Error bounds on the dipole moment μ_z of stannylene

Stannylene, SnH₂, lies in the yz plane, with z pointing from Sn along the bisector of its two equal bonds. It has Sn–H = 1.79 Å and ∠HSnH = 90°. Ĥ is the Coulomb Hamiltonian of 6 electrons (18 more are frozen) in 11 orbitals: 5a₁² 3b₂² 6a₁² of Hartree–Fock (RHF) in def2-TZVP (whose core potential replaces a further 28 electrons, not counted in the labels), and the span of their 8 most occupied MP2 natural virtuals. Its rounded integrals define a finite-basis problem, not the continuum one. Energies are in mEh, with totals counted from E(RHF) = −214.475 Eh. The Fock levels are 5a₁ −611, 3b₂ −406, 6a₁ −321, 3b₁ 90, 4b₂ 249, 7a₁ 379, 8a₁ 442, 4b₁ 527, 9a₁ 537, 2a₂ 586 and 5b₂ 603. Percentages are uncertified weights of vectors in excitations i → a of the RHF determinant (only the largest are listed).

ψ is the lowest of 2361 ¹A₁ states (in C₂v), and A is the dipole moment μ_z, Σqz over all charges q, about the centre of nuclear charge (in D). Operators are projected on these states. Enclose ⟨A⟩ in ψ from the means E, a and standard deviations σ, Δ of Ĥ, A in trial states φ: configuration interaction truncated by excitation rank. A sharp floor under the second level may be used. Bounds are rounded outwards. Widths are taken from the printed bounds; other table entries, intermediate steps and diagnostics use unrounded values.

As an exception, ratios quoted in the text come from the printed numbers. Bounds on sin θ and the margin after ± are rounded up, and the worst-case cos θ down.

The one-electron matrix of A has the rounded eigenvalues −6.8, −6.6, −4.76, …, 1.28, 3.06, 5.37, and the frozen electrons add 10.56. Filling the unrounded ones from either end with 3 pairs gives A₋ = −25.8 ≤ A ≤ A₊ = 30. Shell by shell, RHF gives 10.558 (frozen electrons) − 2×2.551 (5a₁) − 2×4.079 (3b₂) + 2×0.976 (6a₁) ≈ −0.75. The determinant's Δ² = 2×3.08² (6a₁ → 7a₁) + 2×2.98² (3b₂ → 4b₂) + 2×2.50² (6a₁ → 8a₁) + 2×0.846² (6a₁ → 9a₁) + 2×0.795² (5a₁ → 8a₁) + 2×0.657² (3b₂ → 5b₂) + … ≈ 7.28², and its σ² = 290² is 6.7% 3b₂ 6a₁ → 4b₂ 7a₁, 5.0% 3b₂ 6a₁ → 4b₂ 8a₁ and 4.6% 3b₂² → 4b₂². The second ¹A₁ level (85% 6a₁² → 3b₁²), rounded down, is β = 255. A verified Cholesky factorization of Ĥ − β plus a rank-one term proves that only ψ lies below it (this step needs the whole matrix, and is not timed below).

Write ψ = φ cos θ + χ sin θ, with χ ⊥ φ. Any admixture of levels above β adds to the spread of φ's energy, so (Temple, Eckart) tan θ ≤ σ/(β − E), which for CISD is 84.40/(255 + 71.0): at worst, sin θ = 0.2507 and cos θ = 0.9680. If B ⪰ 0 has mean b in φ, Cauchy–Schwarz gives ⟨B⟩ ≥ ⟨ψ|B|φ⟩²/b ≥ (b cos θ − Δ sin θ)²/b for a positive bracket (Weinhold). Here a = −0.69 and Δ = 6.685. For B = A + 25.8 the bracket is 25.11×0.9680 − 6.685×0.2507 = 22.63, so ⟨A⟩ ≥ −25.8 + 22.63²/25.11 ≈ −6. For B = 30 − A the bracket is 30.69×0.9680 − 6.685×0.2507 = 28.03, so ⟨A⟩ ≤ 30 − 28.03²/30.69 ≈ 4.4. Without Δ, the bound a ± (A₊ − A₋) sin θ = −0.69 ± 14.0 is 2.9 times as wide.

The same steps for each trial state, with the milliseconds taken to find it, give:
φ | dimension | ms | E | σ | a | Δ | sin θ ≤ | lower | upper
RHF | 1 | <0.1 | 0.0 | 290 | −0.75 | 7.28 | 0.752 | −21.0 | 22.9
CISD | 98 | 0.7 | −71.0 | 84.4 | −0.69 | 6.68 | 0.251 | −5.4 | 4.4
CISDT | 452 | 12 | −71.8 | 75.9 | −0.71 | 6.65 | 0.227 | −4.9 | 3.8
CISDTQ | 1275 | 310 | −74.6 | 11.9 | −0.70 | 6.61 | 0.0363 | −1.3 | −0.1
CISDTQ5 | 2043 | 3400 | −74.6 | 9.06 | −0.70 | 6.61 | 0.0275 | −1.09 | −0.31

Every interval contains the RHF value, −0.751, so the direction of the correlation shift is not decided. ⟨A⟩ is negative, as CISDTQ is the first to prove. The width at CISDTQ5 is 16 times 0.0492, the distance from RHF's −0.7506 to the uncertified true −0.7014.

Diagonalization (uncertified) gives E₀ = −74.62 and ⟨A⟩ = −0.701, and locates the slack. For some of the trial states, the table compares the bound on sin θ that an exact E₀ would allow with the true value, and then shows what the error χ is made of and how much it changes ⟨A⟩:
φ | E − E₀ | Eckart's √((E − E₀)/(β − E₀)) | true sin θ | χ | unsigned cosine of χ and (A − a)φ | linear term, sin 2θ ⟨χ, Aφ⟩ | ⟨A⟩ − a
CISD | 3.7 | 0.11 | 0.048 | 65% quadruples | 0.028 | −0.018 | −0.016
CISDT | 2.9 | 0.094 | 0.042 | 87% quadruples | 0.0076 | 0.0042 | 0.0069
CISDTQ | 0.048 | 0.013 | 0.0042 | 52% 6-fold excitations | 0.014 | −0.00075 | −0.00069
CISDTQ5 | 0.027 | 0.0091 | 0.0030 | 97% 6-fold excitations | 0.0039 | 0.00016 | 0.00020

At CISDT, the bound on sin θ is 5.4 times the truth: it allows for an error only 330 above E₀, while the root-mean-square excitation is 1820. For CISDT, (A − a)φ is 92% singles and χ mainly quadruples, and taking the two as parallel overstates the linear term 130-fold.

With CISDTQ5's sin θ ≤ 0.0275, other observables are bounded too:
observable | range | RHF | a | Δ | lower | upper
spatial extent, Σr² over the 6 active electrons, about the centre of nuclear charge (in a₀²) | [37.6, 117.8] | 63.6 | 63.4 | 14.0 | 62.6 | 64.3
number of promoted electrons, the total occupation of the orbitals that RHF leaves empty | [0, 6] | 0 | 0.152 | 0.541 | 0.123 | 0.186

Varying Sn–H, with new orbitals, CISDTQ5 gives:
Sn–H | β − E | σ | sin θ ≤ | range | a | Δ | lower | upper
1.60 Å | 335 | 8.38 | 0.0251 | [−24.2, 29.9] | 0.11 | 6.43 | −0.23 | 0.45
1.79 Å | 330 | 9.06 | 0.0275 | [−25.8, 30] | −0.70 | 6.61 | −1.09 | −0.31
2.10 Å | 294 | 10.6 | 0.0361 | [−28.1, 31.1] | −2.0 | 6.89 | −2.6 | −1.5

So ⟨A⟩ falls at each step from 1.60 Å to 2.10 Å.